Ten bosons on Haldane's sphere at 2l = 11 with gate-screened repulsion

N = 10 bosons share the 12 orbitals of one Landau level on a sphere, a finite shell with l = 11/2. That is one flux quantum below the value 2l = (3/2) N − 3 of Jain's ν = 2/3 state. With n_m the number of pairs of angular momentum 2l − m (m even), and Haldane's pseudopotentials V_m as coefficients,
H = 0.8617 n₀ + 0.2806 n₂ + 0.1944 n₄ + 0.1588 n₆ + 0.141 n₈ + 0.1328 n₁₀.
These are the rounded values for 1/r − 1/√(r² + 100) (in units of e²/εℓ) in the n = 0 Landau level, with r the chord in magnetic lengths ℓ and radius √(11/2). There is no neutralizing background. Bound the ground-state energy E.

After allowing for any numerical error, bounds are rounded outwards (lower ones down, upper ones up), and the certificate's constant down. Gaps come from the printed numbers.

The 6 numbers n_m ≥ 0 sum to 45. Spread evenly over the pair states they give 18.00, the mean energy of all 352,716 states. The occupations 200005000030 of the L_z orbitals give E ≤ 14.24. An unrestricted condensate (0.1 s) gives E ≤ 15.27. The best vector in 9,686 occupation states (0.5 s) gives E ≤ 12.28. Gaps to the best upper bound are given as shares of the 5.72 gained below that mean.

Minimizing ⟨H⟩ over mean n_m, under conditions that every state obeys, bounds E from below. The rank-k density multipole has the square G_k = 10 + 2 Σ R_k(m) n_m ≥ 0, where the 6j symbol in R_k(m) = 12(−1)^m{11/2 11/2 11−m; 11/2 11/2 k} makes it a polynomial in x = (11 − m)(12 − m)/71.5 − 1: R₁ = x, R₂ = (429 x² + 6 x − 143)/280.
With G₁ alone, the minimum 9.61 has n₂ = 10 and n₄ = 35, where R₁ ≈ 0.259, −0.217 and G₁ = 0. Dually, with rounded multipliers, every V_m ≥ 0.2336 + 0.1813 R₁, and Σ R_k n_m ≥ −5, so E ≥ 45·0.2336 − 5·0.1813 ≥ 9.60.
With G₁ and G₂ alone, the minimum 10.37 has n₂ ≈ 26.22, n₄ ≈ 8.57 and n₁₀ ≈ 10.21, where R₂ ≈ −0.403, −0.443, 0.916 and G₁ = G₂ = 0. Dually, again with rounded multipliers, every V_m ≥ 0.2560 + 0.1767 R₁ + 0.0529 R₂, so E ≥ 45·0.2560 − 5·0.2296 ≥ 10.37.
With G₁, …, G₃ alone, the minimum 11.25 has n₀ ≈ 1.84, n₂ ≈ 24.11, n₆ ≈ 12.14 and n₈ ≈ 6.91, where R₃ ≈ 0.363, −0.393, 0.408, −0.167 and G₁ = G₂ = G₃ = 0.
Each row gives the bound, and the multipole that its minimum violates most, both from unrounded n_m.
conditions | E ≥ | gap | worst multipole | time
G_k, k ≤ 1 | 9.61 | 47% | G₂ = −29 | <1 ms
G_k, k ≤ 2 | 10.37 | 33% | G₃ = −23 | <1 ms
G_k, k ≤ 3 | 11.25 | 18% | all ≥ 0 | <1 ms
Onsager's choice, subtracting the potential's own multipole expansion, gives 10.44 (gap 32%).

A rounded certificate for the full linear program subtracts
0.191 G₁ + 0.134 G₂ + 0.058 G₃
from H, leaving the constant −3.8300 and pair energies ≥ 0.3344. So E ≥ 45·0.3344 − 3.8300 ≥ 11.21. The best trial state's excess of 1.07 over that sits, by unrounded values, in G₃ (40%), G₂ (25%), n₄ (23%), G₁ (6%) and n₁₀ (4%), with the other 2% in smaller terms. The unrounded certificate, which isn't printed, proves the stronger 11.25.

In all, 11.25 ≤ E ≤ 12.28, with the lower bound from the unrounded certificate.

The mean n_m at each optimum, and the structure factor from all the unrounded n_m (uncertified):
m | x | spread evenly | linear program | best trial
0 | 0.85 | 13.27 | 1.84 | 4.11
2 | 0.26 | 10.96 | 24.11 | 16.97
4 | −0.22 | 8.65 | 0 | 8.41
6 | −0.58 | 6.35 | 12.14 | 9.12
8 | −0.83 | 4.04 | 6.91 | 4.48
10 | −0.97 | 1.73 | 0 | 1.91
G_k/10 for k = 1, …, 11, linear program: 0, 0, 0, 0.14, 3.50, 3.08, 1.76, 1.06, 1.49, 2.41, 1.68.
Best trial: 0.03, 0.20, 0.72, 1.21, 2.06, 2.29, 1.79, 1.68, 1.89, 1.90, 1.80.

Adding ⟨H⟩ ≤ 12.28 and extremizing each quantity proves that every ground state has 1.84 ≤ ⟨n₀⟩ ≤ 4.48, 11.56 ≤ ⟨n₂⟩ ≤ 24.77, 2.66 ≤ ⟨G₆⟩ ≤ 42.08 and G₁ ≤ 5.38. As L(L + 1) = 35.75 G₁, its angular momentum is L ≤ 13, out of a possible 55.